Bosons with frustrated hopping on the chain of linked triangles at filling 1

Each site of the infinite chain of linked triangles (each triangle has a base AA and a tip B, and a link joins each base to the next) holds any number of bosons, n = b†b. An A site (2/3 of all) has 1 tip bond, 1 base bond and 1 link bond, and a B site has 2 tip bonds.
H = Σ_tip K_ij + Σ_base K_ij + ½ Σ_link K_ij + Σ u_i, with K_ij = b_i†b_j + h.c. and u = 5n(n − 1).
Bound e, the lowest energy per site at mean density ⟨n⟩ = 1.

Bounds and percentage ranges are rounded outwards (lower ends down, upper ends up). Gaps and other percentages come from the printed numbers.

Anderson's bound writes H as a sum of overlapping cluster Hamiltonians h, each at least its lowest level. A chemical potential handles the density: replacing u by v = u − n shifts e by −1. Each h conserves N = Σ n, so small N can be diagonalized (levels at or near the minimum are rounded down, to certified floors). For the tail of large N, h is bounded by a sum of one-site floors, since ±K_ij ≤ n_i + n_j.
A tip bond, from A to B, has h = K₁₂ + 0.4v₁ + ½v₂. On |0, 2⟩, |1, 1⟩, |2, 0⟩ it is [4, √2, 0; √2, −0.9, √2; 0, √2, 3.2]. For N = 0…2 the lowest levels are 0, −1.4512, −1.66426. For whole n the floor is 2n² − 3.4n ≥ 3n − 4.8 on A and 2.5n² − 4n ≥ 3n − 4.5 on B, so h ≥ 3N − 9.3, which is at least −0.3 from N = 3 on.
A base bond has h = K₁₂ + 0.4(v₁ + v₂). On |0, 2⟩, |1, 1⟩, |2, 0⟩ it is [3.2, √2, 0; √2, −0.8, √2; 0, √2, 3.2]. For N = 0…2 the lowest levels are 0, −1.4, −1.62843. For whole n the floor is 2n² − 3.4n ≥ 3n − 4.8 on each end, so h ≥ 3N − 9.6, which is at least −0.6 from N = 3 on.
A link bond has 1/2 times the h of a base bond.
So e ≥ 1 + 2/3 × (−1.66426) + 1/3 × (−1.62843) + 1/3 × (−0.81422) ≥ −0.9238.

For the star of bonds around an A site, let h be 0.8u − 3.36n at the centre, plus 0.255u − 0.935n + 0.67K for its tip neighbour, plus 0.13u − 0.47n + 0.5K for its base neighbour, plus 0.01u + 0.04n + 0.25K for its link neighbour. For N = 0…7 the lowest levels are 0, −3.6233, −4.7804, −5.371, −5.41652, −5.3632, −5.2149, −4.9744, and none is below −4.6435 from there to N = 12. For whole n the floor is 4n² − 8.78n ≥ 0.615n − 5.395 on the centre, 1.275n² − 2.88n ≥ 0.615n − 2.22 on one tip, 0.65n² − 1.62n ≥ 0.615n − 1.87 on one tip and 0.05n² − 0.26n ≥ 0.615n − 3.825 on one tip, so h ≥ 0.615N − 13.31, which is at least −5.315 from N = 13 on.
For the star of bonds around a B site, let h be 0.49u − 1.91n at the centre, plus the mean of 0.12u + 0.02n + 0.66K over its 2 tip neighbours. For N = 0…5 the lowest levels are 0, −2.0174, −2.2073, −2.23794, −1.8886, −1.3137. For whole n the floor is 2.45n² − 5.02n ≥ 0.9n − 3.47 on the centre and 0.3n² − 0.62n ≥ 0.9n − 1.86 on each of 2 tips, so h ≥ 0.9N − 7.19, which is at least −1.79 from N = 6 on.
The stars add up to H with u replaced by u − 3.78n, so e ≥ 3.78 + 2/3 × (−5.41652) + 1/3 × (−2.23794) ≥ −0.5770.

Trial states bound e from above. The best Gutzwiller product of one-site states that was found has n = 1. On-site energy 0 and hopping 0 give e ≤ 0.0000. Products of clusters of 2 sites, holding 1/2 of the tip bonds and 1/2 of the link bonds, give −0.1448. Matrix-product states of bond dimension 2, 4, 8 and 12 give −0.1797, −0.3271, −0.3271 and −0.3272.

In the table, a cluster's bonds first have equal weights within a class, each with its share of its ends. Then each u, n and bond gets its own weight. The chemical potential is optimized for every entry. Sectors up to the listed N (lower for a row's smaller clusters) are certified one by one. A double star is a bond and every bond that touches it. A star's rim is the bonds among its tips. 'With all neighbours' adds every adjacent site, and all bonds among them. An asterisk means that the tail's floor is reached, so a higher N could do better. Gaps from the reweighted bounds to −0.3272 are relative to T = 0.568, the size of the hopping energy in the matrix-product state.
clusters | sites | N ≤ | states in the largest sector | e ≥ (equal) | e ≥ (reweighted) | gap | seconds
bonds | 2, 2, 2 | 24 | 25 | −0.9229 | −0.9198 | 104% | 0.5
pairs of adjacent bonds of one class + base bonds + link bonds | 3, 2, 2 | 6 | 28 | −0.7899 | −0.7808 | 80% | 0.1
triangles + link bonds | 3, 2 | 6 | 28 | −0.4621 | −0.4405 | 20% | 0.1
stars | 4, 3 | 16 | 969 | −0.6335 | −0.5766* | 44% | 6
stars with their rims | 4, 3 | 16 | 969 | −0.3914 | −0.3426* | 2.7% | 7
triangles with all neighbours | 5 | 14 | 3060 | −0.3427 | −0.3329* | 1.0% | 22
double stars | 4, 5, 6 | 11 | 4368 | −0.4502 | −0.3408* | 2.4% | 55
bonds with all neighbours | 4, 5, 6 | 11 | 4368 | −0.3558 | −0.3335* | 1.1% | 91

For the triangles with all neighbours, leaving the weights of n or of u unoptimized gives −0.3362 or −0.3427. With all weights free, also making equivalent sites agree on every P(n) up to n = 4 gives −0.3316. Thus −0.3316 ≤ e ≤ −0.3272, and the Gutzwiller bound is too high by 57% to 59% of T.

With the hopping scaled by s, using reweighted triangles with all neighbours:
s | e ≥ | Gutzwiller e ≤ | its largest |⟨b⟩|
1/4 | −0.0254 (limited by the tail) | 0.0000 | 0
1/2 | −0.0948 (limited by the tail) | 0.0000 | 0
3/4 | −0.1996 (limited by the tail) | 0.0000 | 0
5/4 | −0.4896 (limited by the tail) | −0.0074 | 0.37
3/2 | −0.6658 (limited by the tail) | −0.0707 | 0.59
2 | −1.0660 (limited by the tail) | −0.3241 | 0.77
As e is concave in s, the true hopping energy at s = 1 is at least (−0.4896 + 0.3272)/0.25 = −0.6496 and at most (−0.3272 + 0.1996)/0.25 = −0.5104.